Building Bazley's bound for ¹A₁, ³B₂ and ¹B₂ in Li₂⁴⁺ beside a charge −1/2 (isosceles triangle with apex angle 90°, R = 1.25 bohr)

Two electrons move in the continuum around fixed point charges: Li(1) and Li(2) are each a distance R from X, at an angle of 90°, where R = 1.25. In atomic units Ĥ = h₁ + h₂ + 1/r₁₂, with h = −∇²/2 − 3/r_Li(1) + (1/2)/r_X − 3/r_Li(2). Energies omit the Coulomb energy among the centres, −2·(3/2)/1.25 + 9/1.7678 ≈ 2.691. The point group is C2v, with Li(1) at (0, 0.88, −0.07), X at (0, 0, 0.82) and Li(2) at (0, −0.88, −0.07). In each of the sectors ¹A₁ (totally symmetric), ³B₂ (transforming like y) and ¹B₂, the levels are E₀ ≤ E₁ ≤ …, with each multiplet counted once. Which configurations carry the lower bound on E₀?

Bounds are rounded outwards (lower ones down, upper ones up). Gaps and percentages come from the printed numbers.

The states of h below −1.14 are counted by the eigenvalues above 1 of its Birman–Schwinger kernel. Expanding that in 1518 Sturmians, with a bound on the rest, shows that eigenvalue number 15 is at most 0.98, so there are only 14: 7×a₁ + 3×b₂ + 3×b₁ + a₂. Gaussian orbitals |i⟩ approximate those, and 3×a₁ + 3×b₂ + a₂ + b₁ more, marked °, allow for correlation. Bounds on their residuals prove h ≥ Σ eᵢ|i⟩⟨i| − 1.14(1 − P), where P projects on all 22. These are the main ones used below, with their radius about the centre of |charge|, their mean inverse distance from each kind of centre (which shows where they sit) and their e:

orbital | √⟨r²⟩ | ⟨1/r_Li(1)⟩ | ⟨1/r_X⟩ | e
1a₁ | 1.00 | 1.74 | 0.83 | −5.959
1b₂ | 1.06 | 1.85 | 0.78 | −5.649
2a₁ | 1.50 | 0.82 | 0.59 | −2.503
3a₁ | 1.5 | 0.83 | 0.96 | −2.273
4a₁ | 2.2 | 0.61 | 0.55 | −2.067
2b₂ | 2.4 | 0.61 | 0.44 | −1.877
8a₁° | 2.0 | 1.04 | 0.65 | −1.001
4b₂° | 1.6 | 1.08 | 0.72 | −0.806
6b₂° | 1.7 | 1.63 | 0.73 | −0.637
10a₁° | 2.1 | 1.50 | 0.67 | −0.136

Without repulsion a configuration has its bare energy, the sum of its e. A state with an electron outside P is only known to lie above −5.959 − 1.14 = −7.099, a ceiling on every bound from these orbitals. Bazley's projection restores part of the repulsion: by Cauchy–Schwarz, 1/r₁₂ is at least the operator that is (Q r₁₂ Q)⁻¹ on a set Q of configurations and 0 elsewhere, so that replacement lowers every level. A bound is set either by an eigenvalue of the matrix inside Q or by something left outside. Q starts from the lowest configuration. Each later step adds the lowest one outside if that holds the bound down, and otherwise the one that gains most at that step. The first few give a certificate: with their bare energies D on a diagonal and a rounded matrix M ≥ Q r₁₂ Q, completing squares in D + M⁻¹ − x leaves as many negative ones as there are eigenvalues below x. That is done with the exact M⁻¹ and shown rounded, without terms under 0.0005, and rounding M and x can leave it a little below the table's row for the same configurations. The conclusions use each table's last row, and not these short certificates.

¹A₁ has 10·11/2 (a₁⊗a₁) + 6·7/2 (b₂⊗b₂) + 4·5/2 (b₁⊗b₁) + 2·3/2 (a₂⊗a₂) = 89 configurations. From above, 256 correlated Gaussians give −11.1032, which leaves 0.8148 to recover from bare (1a₁)².

added to Q | its bare energy | bound set by | E₀ ≥ | recovered
(1a₁)² | −5.959 − 5.959 = −11.918 | (1b₂)² | −11.298 | 76.1%
(1b₂)² | −5.649 − 5.649 = −11.298 | Q's matrix | −11.153 | 93.9%
1a₁ 4a₁ | −5.959 − 2.067 = −8.026 | Q's matrix | −11.144 | 95.0%
1a₁ 8a₁° | −5.959 − 1.001 = −6.960 | Q's matrix | −11.133 | 96.3%
1a₁ 3a₁ | −5.959 − 2.273 = −8.232 | Q's matrix | −11.130 | 96.7%
1b₂ 6b₂° | −5.649 − 0.637 = −6.286 | Q's matrix | −11.128 | 97.0%
1a₁ 2a₁ | −5.959 − 2.503 = −8.462 | Q's matrix | −11.127 | 97.1%
all 89 |  | Q's matrix | −11.117 | 98.3%

For the first three, with x = −11.145:

rows of M | rows of M⁻¹, to four decimals | diagonal of D + M⁻¹ − x
1.252  −0.551  −0.208 | 0.9971  0.4185  0.0854 | 0.2241
−0.551  1.304  0.043 | 0.4185  0.9430  0.0210 | 0.7900
−0.208  0.043  2.217 | 0.0854  0.0210  0.4587 | 3.5777

The quadratic form is about 3.578(v₃ + 0.024v₁ + 0.006v₂)² + 0.790(v₂ + 0.529v₁)² + 0.0009v₁². Outside Q nothing is below 1a₁ 2a₁ at −8.462, so E₀ ≥ −11.145, against the table's −11.144.

³B₂ has 10·6 (a₁⊗b₂) + 4·2 (b₁⊗a₂) = 68 configurations. From above, 128 correlated Gaussians give −11.0253, which leaves 0.5827 to recover from bare 1a₁ 1b₂.

added to Q | its bare energy | bound set by | E₀ ≥ | recovered
1a₁ 1b₂ | −5.959 − 5.649 = −11.608 | Q's matrix | −11.062 | 93.7%
1b₂ 3a₁ | −5.649 − 2.273 = −7.922 | Q's matrix | −11.055 | 94.9%
1a₁ 4b₂° | −5.959 − 0.806 = −6.765 | Q's matrix | −11.051 | 95.6%
1b₂ 4a₁ | −5.649 − 2.067 = −7.716 | Q's matrix | −11.047 | 96.3%
1b₂ 8a₁° | −5.649 − 1.001 = −6.650 | Q's matrix | −11.043 | 97.0%
1b₂ 2a₁ | −5.649 − 2.503 = −8.152 | Q's matrix | −11.040 | 97.5%
1a₁ 2b₂ | −5.959 − 1.877 = −7.836 | Q's matrix | −11.038 | 97.8%
all 68 |  | Q's matrix | −11.032 | 98.9%

For the first three, with x = −11.052:

rows of M | rows of M⁻¹, to four decimals | diagonal of D + M⁻¹ − x
1.831  −0.221  0.179 | 0.5590  0.0642  −0.0521 | 0.0030
−0.221  1.741  −0.225 | 0.0642  0.5921  0.0741 | 3.7221
0.179  −0.225  1.642 | −0.0521  0.0741  0.6249 | 4.9119

The quadratic form is about 4.912(v₃ − 0.011v₁ + 0.015v₂)² + 3.721(v₂ + 0.017v₁)² + 0.0013v₁². Outside Q nothing is below 1b₂ 2a₁ at −8.152, so E₀ ≥ −11.052, against the table's −11.051.

¹B₂ has 10·6 (a₁⊗b₂) + 4·2 (b₁⊗a₂) = 68 configurations. From above, 256 correlated Gaussians give −9.8802, which leaves 1.7278 to recover from bare 1a₁ 1b₂.

added to Q | its bare energy | bound set by | E₀ ≥ | recovered
1a₁ 1b₂ | −5.959 − 5.649 = −11.608 | Q's matrix | −10.234 | 79.5%
1a₁ 2b₂ | −5.959 − 1.877 = −7.836 | Q's matrix | −10.221 | 80.3%
1a₁ 6b₂° | −5.959 − 0.637 = −6.596 | Q's matrix | −10.203 | 81.3%
1b₂ 4a₁ | −5.649 − 2.067 = −7.716 | Q's matrix | −10.187 | 82.2%
1b₂ 10a₁° | −5.649 − 0.136 = −5.785 | Q's matrix | −10.170 | 83.2%
1b₂ 8a₁° | −5.649 − 1.001 = −6.650 | Q's matrix | −10.152 | 84.3%
1b₂ 2a₁ | −5.649 − 2.503 = −8.152 | Q's matrix | −10.135 | 85.3%
all 68 |  | Q's matrix | −10.033 | 91.2%

For the first three, with x = −10.204:

rows of M | rows of M⁻¹, to four decimals | diagonal of D + M⁻¹ − x
0.728  −0.141  −0.114 | 1.4113  0.1019  0.1143 | 0.0073
−0.141  2.354  −0.357 | 0.1019  0.4459  0.0990 | 2.8139
−0.114  −0.357  1.726 | 0.1143  0.0990  0.6074 | 4.2154

The quadratic form is about 4.215(v₃ + 0.027v₁ + 0.023v₂)² + 2.812(v₂ + 0.035v₁)² + 0.0007v₁². Outside Q nothing is below 1b₂ 2a₁ at −8.152, so E₀ ≥ −10.204, against the table's −10.203.

Taking out of the full Q every configuration with an orbital of one symmetry lowers the bounds by:

orbitals | ¹A₁ | ³B₂ | ¹B₂
a₁ | 0.801 (to bare (1a₁)²) | 0.576 (to bare 1a₁ 1b₂) | 1.575 (to bare 1a₁ 1b₂)
b₂ | 0.181 (to bare (1b₂)²) | 0.576 (to bare 1a₁ 1b₂) | 1.575 (to bare 1a₁ 1b₂)
b₁ | 0.003 | under 0.001 | 0.016
a₂ | 0.001 | under 0.001 | 0.016

The full bounds took 16 s. In the vector that attains each (uncertified), the slack comes from the projected repulsion and from replacing h by e. Those two parts reach from the unrounded bound up to that vector's own true energy, and so need not add up to the gap to the Gaussians' upper bound. That gap is also given relative to the ionization energy (the ion's ground energy, from a separate trial function, less this level's upper bound: −5.958 + 11.103 = 5.145 for ¹A₁, −5.958 + 11.025 = 5.067 for ³B₂, −5.958 + 9.880 = 3.922 for ¹B₂).

sector | leading weights | true − projected repulsion | ⟨h₁ + h₂⟩ − bare | gap
¹A₁ | (1a₁)² 0.761, (1b₂)² 0.237, 1a₁ 4a₁ 0.00065 | 0.6591 − 0.6472 = 0.0119 | 0.0038 | 0.0138 (0.27%)
³B₂ | 1a₁ 1b₂ 0.998, 1b₂ 3a₁ 0.00047, 1b₂ 2a₁ 0.00026 | 0.5740 − 0.5712 = 0.0028 | 0.0035 | 0.0067 (0.13%)
¹B₂ | 1a₁ 1b₂ 0.981 | 1.6517 − 1.4953 = 0.1564 | 0.0170 | 0.1528 (3.9%)